A two-dimensional donor in a disc with a magnetic field: local-energy bounds

In effective atomic units, H = ½(−i∇ + A)² − 1/r acts in the 2D continuum region r < 12, with ψ = 0 at r = 12. The vector potential A_φ = 0.025r describes a uniform field B = 0.05. States go as e^(imφ). Bound E, the lowest level with m = −2, from both sides. Levels are counted within that sector.

Bounds, including intermediate ones, are rounded outwards (lower ones down, upper ones up). Gaps and shortfalls come from the printed numbers.

Here ½(m/r + A_φ)² = 2/r² − 0.05 + 0.0003125r². The terms −0.05 + 0.0003125r² are at least −0.05. Removing the wall at r = 12 lowers every level, to the Coulomb level n = 2 + 1/2 = 5/2, so E ≥ −1²/(2·2.5²) − 0.05 = −0.1300. A share 0.93 of the kinetic energy holds −1/r above its level n = 5/2, −0.08/0.93. The other 0.07 sees the empty cavity, whose lowest level exceeds 0.09157, so E ≥ 0.07·0.09157 − 0.08/0.93 − 0.05 ≥ −0.1297. The tangent 1/r ≤ (15/8)/r² + 2/15 turns the empty cavity's Bessel order 2 into 1/2. That function's first positive zero exceeds 3.141, so E ≥ 3.141²/288 − 2/15 − 0.05 ≥ −0.1491.

Put r = 12x and write the radial function as r² f(x). On 0 < x < 1,
  Hf = [−25x f″ − 125f′ − (600 + 360x − 324x³)f]/(7200x).
The boundary condition is f(1) = 0. If f > 0 inside, E lies between the extremes of the local energy e = Hf/f (Barta). For e to stay finite, f needs f′(0) = −(24/5)f(0) (the cusp) and f″(1) = −5f′(1).

For f = a₀ + a₁x + a₂x² + a₃x³ that means 24a₀ + 5a₁ = 0, a₀ + a₁ + a₂ + a₃ = 0 and 5a₁ + 12a₂ + 21a₃ = 0, so f = 5 − 24x + 31x² − 12x³ = (1 − x)(5 − 19x + 12x²). It has a zero between 0 and 1/2, since f(1/2) = −3/4, and gives no bound.

Degree 6 allows:
  f = (1 − x)(70 − 266x + 467x² − 453x³ + 234x⁴ − 50x⁵) = 70 − 336x + 733x² − 920x³ + 687x⁴ − 284x⁵ + 50x⁶,
  f′ = −336 + 1466x − 2760x² + 2748x³ − 1420x⁴ + 300x⁵,
  f″ = 1466 − 5520x + 8244x² − 5680x³ + 1500x⁴,
  7200x·Hf = −43500x + 164160x² − 238800x³ + 129636x⁴ + 85572x⁵ − 225840x⁶ + 204588x⁷ − 92016x⁸ + 16200x⁹,
  e = (−3625 + 10055x − 9845x² + 958x³ + 8089x⁴ − 10731x⁵ + 6318x⁶ − 1350x⁷)/(42000 − 159600x + 280200x² − 271800x³ + 140400x⁴ − 30000x⁵).
Expand both polynomials in x^j(1 − x)^(7 − j):
j | numerator | denominator | ratio
0 | −3625 | 42000 | −0.0863
1 | −15320 | 134400 | −0.1140
2 | −25640 | 204600 | −0.1253
3 | −24317 | 205200 | −0.1185
4 | −12304 | 133200 | −0.0924
5 | −4466 | 50400 | −0.0886
6 | −1315 | 11400 | −0.1154
7 | −131 | 1200 | −0.1092
The denominators are positive, so f has no other zero and e is a weighted mean of the ratios. Rows 2 and 0, rounded outwards, prove −0.1254 ≤ E ≤ −0.0863. Subdivision sharpens that to −0.1123 ≤ E ≤ −0.0863, with e least near x = 0.43.

Degree 9 does better:
  f = (1 − x)(215 − 817x + 1548x² − 1959x³ + 1863x⁴ − 1359x⁵ + 715x⁶ − 236x⁷ + 36x⁸) = 215 − 1032x + 2365x² − 3507x³ + 3822x⁴ − 3222x⁵ + 2074x⁶ − 951x⁷ + 272x⁸ − 36x⁹,
  f′ = −1032 + 4730x − 10521x² + 15288x³ − 16110x⁴ + 12444x⁵ − 6657x⁶ + 2176x⁷ − 324x⁸,
  f″ = 4730 − 21042x + 45864x² − 64440x³ + 62220x⁴ − 39942x⁵ + 15232x⁶ − 2592x⁷,
  7200x·Hf = −167700x + 793695x² − 1735140x³ + 2259702x⁴ − 1787460x⁵ + 609927x⁶ + 409488x⁷ − 759468x⁸ + 595656x⁹ − 295164x¹⁰ + 88128x¹¹ − 11664x¹²,
  e = (−55900 + 208665x − 369715x² + 383519x³ − 212301x⁴ − 8992x⁵ + 127504x⁶ − 125652x⁷ + 72900x⁸ − 25488x⁹ + 3888x¹⁰)/(516000 − 1960800x + 3715200x² − 4701600x³ + 4471200x⁴ − 3261600x⁵ + 1716000x⁶ − 566400x⁷ + 86400x⁸).
Expand both polynomials in x^j(1 − x)^(10 − j):
j | numerator | denominator | ratio
0 | −55900 | 516000 | −0.10833
1 | −350335 | 3199200 | −0.10951
2 | −1007230 | 9288000 | −0.10844
3 | −1770261 | 16351200 | −0.10826
4 | −2090828 | 19238400 | −0.10868
5 | −1727949 | 15854400 | −0.10899
6 | −1006066 | 9283200 | −0.10837
7 | −412591 | 3813600 | −0.10819
8 | −115148 | 1058400 | −0.10879
9 | −19496 | 180000 | −0.10831
10 | −1572 | 14400 | −0.10917
Rows 1 and 7, rounded outwards, prove −0.10951 ≤ E ≤ −0.10818. Subdivision sharpens that to −0.10917 ≤ E ≤ −0.10833, with e least at x = 1.

The next level in the sector is Δ ≈ 0.130 higher. Polynomials fitted to flatten e about a numerical solution's energy, checked exactly, give:
degree | lower | upper | gap/Δ | seconds
5 | −0.143 | −0.062 | 0.62 | 0.007
7 | −0.1105 | −0.1066 | 0.030 | 0.01
9 | −0.10868 | −0.10856 | 9.2e-4 | 0.02
11 | −0.1086195 | −0.1086170 | 1.9e-5 | 0.02
14 | −0.1086182732 | −0.1086182677 | 4.2e-8 | 0.03

At E ≈ −0.1086 the eigenfunction's series begins 1 − 4.8x + 11.0x² − 16.4x³ + 18.5x⁴ − 17.4x⁵, and f/215 begins 1 − 4.8x + 11x² − 16.3x³ + 17.8x⁴ − 15.0x⁵. The printed f of degree 9 has ⟨r⟩ ≈ 5.767, against 5.765 for the eigenfunction (both uncertified). Its bounds are 0.0065 Δ apart, while its mean energy is only 1.9e-7 Δ above E (from unrounded values). The comparison bounds fall short of the best upper bound by 0.16 Δ (free atom), 0.16 Δ (shared kinetic energy) and 0.31 Δ (inverse-square tangent).

Local-energy bounds on the same level with ∂ψ/∂r = −σψ at r = 12:
σ | lower | upper
0 | −0.11946 | −0.11945
0.08 | −0.11716 | −0.11715
0.8 | −0.11143 | −0.11142
∞ (ψ = 0) | −0.10862 | −0.10861